A waveguide of width 2 with two bulges

x | 0 | 2 | 3 | 5 | 6 | 12 | 14 | 16 | 18 | 19 | 21
ceiling | 2 | 0 | 2 | 5 | 5 | 2 | 1 | 1 | 0 | −2 | −3
floor | 0 | −1 | 0 | 1 | 2 | 1 | 0 | −2 | −4 | −5 | −5

Two hard walls run straight between these heights, and level beyond them. Bound the eigenvalues λₙ of −∇² below the continuum.

Bounds are rounded outwards (lower ones down, upper ones up), and all levels with the potential V are rounded down. Gaps and percentages come from the printed numbers.

The continuum's edge is π²/4 = 2.467401. A cross-section of width w costs at least V = π²/w², so the lowest level of −f″ + Vf is a lower bound. Trial states f(x) times the local transverse ground state instead see W = V + (π²(a² + ab + b²)/3 + (a − b)²/4)/w², where a and b are the floor's and ceiling's slopes. So every level of −f″ + Wf is an upper bound (Born–Huang).

x | w | a, b | Ww²
0 to 2 | 2 to 1 | −1/2, −1 | 19π²/12 + 1/16 = 15.69
2 to 3 | 1 to 2 | 1, 2 | 10π²/3 + 1/4 = 33.15
3 to 5 | 2 to 4 | 1/2, 3/2 | 25π²/12 + 1/4 = 20.81
5 to 6 | 4 to 3 | 1, 0 | 4π²/3 + 1/4 = 13.41
6 to 12 | 3 to 1 | −1/6, −1/2 | 121π²/108 + 1/36 = 11.09
12 to 14 | 1 | −1/2, −1/2 | 5π²/4 = 12.34
14 to 16 | 1 to 3 | −1, 0 | 4π²/3 + 1/4 = 13.41
16 to 18 | 3 to 4 | −1, −1/2 | 19π²/12 + 1/16 = 15.69
18 to 19 | 4 to 3 | −1, −2 | 10π²/3 + 1/4 = 33.15
19 to 21 | 3 to 2 | 0, −1/2 | 13π²/12 + 1/16 = 10.75

At the energy edge − κ², the solution that decays on the left starts with f′/f = κ. By Sturm, a level lies lower exactly if f has a node or ends with f′/f < −κ. In unit steps, integrate with each step's least V at κ = 1.3, and with its largest W at κ = 0.65. The integration carries unrounded values.

to x | w there | least V | f′/f | largest W | f′/f
1 | 3/2 | 2.467 | 1.300 | 6.973 | 2.191
2 | 1 | 4.386 | 1.884 | 15.689 | 3.693
3 | 2 | 2.467 | 1.336 | 33.149 | 5.6
4 | 3 | 1.097 | 0.735 | 5.203 | 1.830
5 | 4 | 0.617 | 0.318 | 2.312 | 0.774
6 | 3 | 0.617 | 0.111 | 1.490 | 0.044
7 | 8/3 | 1.097 | 0.364 | 1.559 | −0.512
8 | 7/3 | 1.388 | 0.670 | 2.036 | −1.071
9 | 2 | 1.813 | 0.964 | 2.771 | −3.702
10 | 5/3 | 2.467 | 1.272 | 3.991 | node
11 | 4/3 | 3.553 | 1.650 | 6.236 | –
12 | 1 | 5.552 | 2.177 | 11.085 | –
13 | 1 | 9.870 | 3.013 | 12.337 | –
14 | 1 | 9.870 | 3.015 | 12.337 | –
15 | 2 | 2.467 | 1.379 | 13.409 | –
16 | 3 | 1.097 | 0.742 | 3.352 | –
17 | 7/2 | 0.806 | 0.444 | 1.743 | –
18 | 4 | 0.617 | 0.186 | 1.281 | –
19 | 3 | 0.617 | 0.014 | 3.683 | –
20 | 5/2 | 1.097 | 0.299 | 1.721 | –
21 | 2 | 1.579 | 0.758 | 2.689 | –

The first ends above −1.3 with no node, so no level is below 0.7774. The second has a node, so λ₁ ≤ 2.045. These and finer steps give these levels, where with V only the first is a bound:

step | levels with V | with W
1 | 0.9660, 1.046, 1.714, 1.860, 2.4259 | 2.036, 2.269
1/4 | 1.069, 1.184, 1.903, 2.058 | 1.756, 1.924, 2.4380
1/32 | 1.107, 1.235, 1.967, 2.123 | 1.687, 1.846, 2.3826

Cutting off a lead 1.5 widths down with a Robin wall of coefficient κ leaves a tail that costs at least its threshold minus κ². So λₙ is at least the smaller of that and the cut region's n-th level, which finite elements bound by Lehmann–Goerisch. The same functions, with tails that decay at the rate κ, give upper bounds. Binding is the edge minus the upper bound.

n | κ | lower | upper | binding/edge | gap/binding
1 | 0.9311 | 1.60011 | 1.60014 | 35.1% | 0.0035%
2 | 0.822 | 1.79153 | 1.79155 | 27.4% | 0.0030%
3 | 0.5704 | 2.14195 | 2.14197 | 13.2% | 0.0061%

Neumann cuts at x = 0 and 21 leave level 4 at or above 2.525, so exactly three levels lie below the edge. Of the binding energies of the first three, in steps of 1/32, V gives 157%, 182% and 154%, and W gives 90%, 92% and 26%. The stepped V also has one spurious level.